Relaxation rate of a facilitated spin chain

In equilibrium the sites of an infinite chain independently hold 0 or 1, with probabilities 1/2 and 1/2. Site i is redrawn at rate 1 if at least one of the sets {i + 1}, {i + 2} and {i + 3} holds only 1's, and is frozen otherwise. Bound the generator's gap Δ.

All bounds are rounded outwards (lower ones down, upper ones up). The percentage width comes from the printed bounds, as does the percentage after “at least”, which is rounded down.

Minus the generator is H = Σhᵢ, where hᵢ = g(1 − average over site i), and the rate g depends on the context, which is written with a dot for that site. A site with 111 on its right is always mobile, so that string can spread to free any site, and only constants are invariant.

On 2 free sites (in parentheses) between fixed ones, the nonzero blocks of H are
(00,01,10,11)001: [[1,−1,0,0], [−1,2,0,−1], [0,0,1,−1], [0,−1,−1,2]]/2, characteristic polynomial x(x − 1)(2x² − 4x + 1), eigenvalues 0, (2 − √2)/2, 1, (2 + √2)/2
(00,01,10,11)010 (and 5 more with this spectrum): [[2,−1,−1,0], [−1,2,0,−1], [−1,0,2,−1], [0,−1,−1,2]]/2, eigenvalues 0, 1 (×2), 2
(01,11)000: [[1,−1], [−1,1]]/2, eigenvalues 0, 1

On 3 free sites, the slowest blocks of H are
(000,001,010,011,100,101,110,111)001: [[1,−1,0,0,0,0,0,0], [−1,3,0,−1,0,−1,0,0], [0,0,2,−1,0,0,−1,0], [0,−1,−1,3,0,0,0,−1], [0,0,0,0,1,−1,0,0], [0,−1,0,0,−1,3,0,−1], [0,0,−1,0,0,0,2,−1], [0,0,0,−1,0,−1,−1,3]]/2, characteristic polynomial x(x − 1)(2x² − 4x + 1)(8x⁴ − 48x³ + 96x² − 72x + 15), eigenvalues 0, (2 − √2)/2, 0.333, 1, 1.13, …
(000,001,010,011,100,101,110,111)010 (and 1 more with this spectrum): [[2,−1,−1,0,0,0,0,0], [−1,3,0,−1,0,−1,0,0], [−1,0,3,−1,0,0,−1,0], [0,−1,−1,3,0,0,0,−1], [0,0,0,0,2,−1,−1,0], [0,−1,0,0,−1,3,0,−1], [0,0,−1,0,−1,0,3,−1], [0,0,0,−1,0,−1,−1,3]]/2, characteristic polynomial x(x − 1)²(x − 2)²(2x³ − 10x² + 14x − 5), eigenvalues 0, 0.548, 1 (×2), 1.60, 2 (×2), …

A short certificate, checked exactly, is M = 0.1{h₁,h₂} + 0.17{h₂,h₃} + 0.56{h₃,h₄} + 0.17{h₄,h₅} + 0.08{h₁,h₃} + 0.5{h₂,h₄} + 0.42{h₃,h₅} + 0.55{h₁,h₄} + 0.45{h₂,h₅} + {h₁,h₅} + ΣᵢΣ_P aᵢ(P) Pᵢ ≥ 0, where h = ΣP, with one projector P for each context:
context | a₁, a₂, a₃, a₄, a₅ | 1 − Σa
·001 | 0.52, 0.33, −0.5, 0.23, 0.28 | 0.14
·010 | 0.02, 0.2, 0.1, 0.15, 0.39 | 0.14
·011 | −0.15, 0.3, 0.1, 0.22, 0.39 | 0.14
·100 | 0.3, 0.01, 0.21, 0.1, 0.24 | 0.14
·101 | −0.15, −0.1, 0.51, 0.38, 0.22 | 0.14
·110 | 0, 0.03, 0.5, 0.15, 0.18 | 0.14
·111 | 0.08, 0.32, 0.38, −0.1, 0.18 | 0.14
The anticommutators have total weight 1 at each distance up to 4, as in H², and farther terms commute and have products ≥ 0. So the translates of M add up to at most H² − 0.14H, and Δ ≥ 0.14.

Upper bounds. A test function Σₓe^(ikx)uₓ gives Δ ≤ f/S, its Dirichlet form over its variance, per site. Below, [w] is 1 where the string w occurs and 0 elsewhere. For u = [000000] at k = 0, f sums probability × rate × |change|² over one direction of each move that contributes: 00000(1→0)001 1/512 × 1/2 × 9; 00000(1→0)01 1/256 × 1/2 × 4; 00000(1→0)1 1/128 × 1/2 × 1; 10000(1→0)001 1/512 × 1/2 × 4; 10000(1→0)01 1/256 × 1/2 × 1; 1000(1→0)001 1/256 × 1/2 × 1. S is the Fourier sum of the covariances at all distances. The best few distinct bounds from each length of string, with k the best multiple of π/2 or π/3 for each u:
u | mean | covariance at distance 0, 1, … | k | S | f | Δ ≤
[0] | 1/2 | 1/4 | 0 | 1/4 | 7/32 | 7/8
[00] | 1/4 | 3/16, 1/16 | 0 | 5/16 | 19/64 | 19/20
[01] | 1/4 | 3/16, −1/16 | π | 5/16 | 23/64 | 23/20
[000] | 1/8 | 7/64, 3/64, 1/64 | 0 | 15/64 | 29/128 | 29/30
[100] | 1/8 | 7/64, −1/64, −1/64 | π/2 | 9/64 | 19/128 | 19/18
[0000] | 1/16 | 15/256, 7/256, 3/256, 1/256 | 0 | 37/256 | 29/256 | 29/37
[00000] | 1/32 | 31/1024, 15/1024, 7/1024, 3/1024, … | 0 | 83/1024 | 29/512 | 58/83
[000000] | 1/64 | 63/4096, 31/4096, 15/4096, 7/4096, … | 0 | 177/4096 | 29/1024 | 116/177
Optimizing u on 2, 3, 7, 9 sites (2, 4, 64, 256 parameters, 0.4 s) gives Δ ≤ 0.858, 0.817, 0.536, 0.487.

Lower bounds. Let εₘ be the least nonzero level of m consecutive terms with the worst fixed boundary. Terms more than 3 apart commute, so their products are ≥ 0, and ‖h‖ ≤ 1. Squaring the block and adding its translates, as Knabe did, then gives Δ ≥ (mεₘ − 3²)/(m − 3), which no length below makes positive. More flexibly, a semidefinite program makes Σᵢⱼhᵢhⱼ/(m − |i − j|) − γΣhᵢ/m + Y⊗1 − 1⊗Y ≥ 0 on the block, where Y acts on the excited states of m − 1 terms, within each class of strings that they connect. Over all translates Y cancels and only distant products are missing, so H² ≥ γH and Δ ≥ γ.
m | largest matrix | εₘ ≥ | that boundary | unknowns in Y | γ | seconds
4 | 16 | 0.2928 | …001 | 203 | 0.111 | 0.09
5 | 32 | 0.2928 | …001 | 875 | 0.236 | 0.4
6 | 64 | 0.2928 | …001 | 3627 | 0.302 | 10
7 | 128 | 0.2928 | …001 | – | not run | 0.05
8 | 256 | 0.2928 | …001 | – | not run | 0.2

What mattered at m = 5. Each version of that inequality is limited by a worst block state (uncertified), whose products at distance 0, 1, … add up to about the best γ, in units of its energy. With Y = 0 it has ≈0, 26, 6, 5, 63% of its energy on successive terms, whereas Y forces equal shares.
version | % of its energy in the leading contexts | products by distance | γ
Y = 0 | ·001: 84, ·010: 7, ·100: 5, ·011: 2, the rest: 2 | 1.000, −0.028, −0.173, −1.255, ≈0 | none
no products beyond distance 3 | ·001: 48, ·010: 21, ·011: 12, ·100: 7, the rest: 12 | 1.000, 0.182, −0.270, −0.752 | 0.159
full | ·001: 49, ·010: 21, ·011: 12, ·100: 6, the rest: 12 | 1.000, 0.206, −0.277, −0.738, 0.046 | 0.236

So 0.302 ≤ Δ ≤ 0.487, a width of 38% of the upper bound. The level ε₈ ≤ 0.2929, with ≈0, ≈0, ≈0, ≈0, ≈0, ≈0, 50, 50% of its energy on successive terms, lies at least 3.0% below Δ: the ends put it inside the bulk gap.